Building a superpotential for a sum of two powers, one function at a time

In the continuum in three dimensions, H = −∇² + V(r) (ħ = 1, mass ½), with V(r) = r − 15/r^(3/2). Bound the lowest level E with ℓ = 0 and with ℓ = 1 by factorizing H. Errors are relative to the kinetic energy.

Bounds are rounded outwards (lower ones down, upper ones up). Errors come from the printed numbers, unless stated otherwise.

For ℓ = 0 and any φ(r), let A = d/dr − 1/r + φ. On reduced radial functions H = A†A + L, where L = V + φ′ + 2φ/r − φ², so E ≥ inf L (Barta), as A†A ≥ 0. If the solution of Au = 0 has a finite norm and energy, it gives the upper bound ⟨L⟩. Maximizing inf L is a convex problem. Of 33 candidate terms, each step adds the one that does best and can be rounded and proved in interval arithmetic, with near ties going to the shorter formula. A few of the others, picked by rank, are compared with it, using unrounded and uncertified optima. The tables give each step's bounds, L at a few radii, and the time to round and prove the lower bound. Errors are measured from the middle of the node count's interval.

1. Alone, 1/√r leaves an error of 33%. Using 1/r^(3/4) instead would make it 5.0 times as large. With φ = 15/√r, L = 7.5/r^(3/2) − 225/r + r ≥ −30000, tightest at r ≈ 0.0025. Here u = r exp(−30√r).
2. Adding r/√(0.000025 + r²) removes 88% of the error. That gain would be 99% as large with a constant, 76% with 1/(0.02 + r) and under 1% with √r. With φ = 12.4/√r + 65r/√(0.000025 + r²), L = 3.6/r^(3/2) − 153.76/r + r + 195/√(0.000025 + r²) − 1612√r/√(0.000025 + r²) − 4225r²/(0.000025 + r²) − 65r²/(0.000025 + r²)^(3/2) ≥ −16836, tightest at r ≈ 0.0089. Here u = r exp(−24.8√r − 65√(0.000025 + r²)).
3. Adding a constant removes 76% of the error. That gain would be 60% as large with r/(0.000004 + r²), 31% with r e^(−250000r²) and under 1% with √r. With φ = 10/√r + 19r/√(0.000025 + r²) + 58.3, L = 16.6/r − 1166/√r − 3398.89 + r + 57/√(0.000025 + r²) − 380√r/√(0.000025 + r²) − 2215.4r/√(0.000025 + r²) − 361r²/(0.000025 + r²) − 19r²/(0.000025 + r²)^(3/2) ≥ −15538, tightest at r ≈ 0.0070.
4. Adding 1/(0.005 + r) removes 90% of the error. That gain would be 83% as large with e^(−50r). With φ = 10/√r − 12r/√(0.000025 + r²) + 104.72 − 0.2452/(0.005 + r), φ′ = −5/r^(3/2) − 2400/(1 + 40000r²)^(3/2) + 9808/(1 + 200r)² and L ≥ −15158, tightest at r ≈ 0.0034 and 0.012.
5. Adding r e^(−100r) removes 43% of the error. That gain would be 56% as large with r e^(−2500r²). With φ = 10/√r − 8r/√(0.000025 + r²) + 103.4 − 0.2381/(0.005 + r) − 700r e^(−100r), φ′ = −5/r^(3/2) − 1600/(1 + 40000r²)^(3/2) + 9524/(1 + 200r)² + 700(100r − 1)e^(−100r) and L ≥ −15141, tightest at r ≈ 0.00086, 0.0048 and 0.014.

A validated node count gives −15118.0905 < E < −15118.0904, with a kinetic energy near 45400.
step | lower | error | upper | error | L(0.0007) | L(0.0031) | L(0.007) | L(0.013) | L(0.03) | time
1 | −30000 | 33% | −13499 | 3.6% | 83533 | −29128 | −19337 | −12248 | −6057 | 20 ms
2 | −16836 | 3.8% | −15018 | 0.22% | 4572 | −15094 | −16630 | −16340 | −13391 | 0.1 s
3 | −15538 | 0.92% | −15107 | 0.024% | −14843 | −15058 | −15538 | −14937 | −13012 | 0.1 s
4 | −15158 | 0.088% | −15117.90 | 0.00042% | −15092 | −15155 | −15130 | −15153 | −14710 | 0.3 s
5 | −15141 | 0.050% | −15118.063 | 0.000060% | −15094 | −15115 | −15136 | −15140 | −15039 | 0.4 s

Refitting without one term multiplies the final unrounded error by ∞ (1/√r), 3.3 (r/√(0.000025 + r²)), 38 (a constant), 17 (1/(0.005 + r)) and 1.7 (r e^(−100r)). At step 2 the dual optimum (uncertified), the lowest-energy distribution that these terms can't rule out, puts probabilities 0.224 and 0.776 at r ≈ 0.00155 and 0.00872. Its ⟨r⟩ ≈ 0.00711 and ⟨V⟩ ≈ −69400 compare with the true 0.00821 and −60500.

For ℓ = 1, L = V + φ′ + 4φ/r − φ².

1. Alone, 1/√r leaves an error of 13%. Using 1/r^(3/4) instead would make it 3.0 times as large, and using 1/r instead would make it 6.5 times as large. With φ = 6.4/√r, L = 7.4/r^(3/2) − 40.96/r + r ≥ −186, tightest at r ≈ 0.073. Here u = r² exp(−12.8√r).
2. Adding r/√(0.01 + r²) removes 93% of the error. That gain would be 97% as large with r e^(−5r). With φ = 5.17/√r + 5.72r/√(0.01 + r²), L = 3.095/r^(3/2) − 26.7289/r + r + 28.6/√(0.01 + r²) − 59.1448√r/√(0.01 + r²) − 32.7184r²/(0.01 + r²) − 5.72r²/(0.01 + r²)^(3/2) ≥ −137.9, tightest at r ≈ 0.043 and 0.15. Here u = r² exp(−10.34√r − 5.72√(0.01 + r²)).
3. Adding a constant removes 51% of the error. That gain would be 76% as large with r e^(−25r²). With φ = 4.3/√r + 2r/√(0.01 + r²) + 5.25, L = 0.05/r^(3/2) + 2.51/r − 45.15/√r − 27.5625 + r + 10/√(0.01 + r²) − 17.2√r/√(0.01 + r²) − 21r/√(0.01 + r²) − 4r²/(0.01 + r²) − 2r²/(0.01 + r²)^(3/2) ≥ −136, tightest at r ≈ 0.026 and 0.13.

A validated node count gives −134.2074 < E < −134.2073, with a kinetic energy near 403.
step | lower | error | upper | error | L(0.02) | L(0.068) | L(0.12) | L(0.21) | L(0.4) | time
1 | −186 | 13% | −126.3 | 2.0% | 568 | −185 | −163 | −118 | −73 | 10 ms
2 | −137.9 | 0.92% | −134.09 | 0.029% | −47.2 | −134.8 | −137.2 | −135.2 | −119.4 | 80 ms
3 | −136 | 0.44% | −134.173 | 0.0085% | −134.4 | −133.6 | −135.8 | −133.5 | −122.9 | 0.1 s

At step 3 the dual optimum (uncertified), the lowest-energy distribution that these terms can't rule out, puts probabilities 0.0656 and 0.9344 at r ≈ 0.0270 and 0.125. Its ⟨r⟩ ≈ 0.119 and ⟨V⟩ ≈ −539 compare with the true 0.137 and −538.

These factorizations alone put the excitation energy between 14982 and 15007.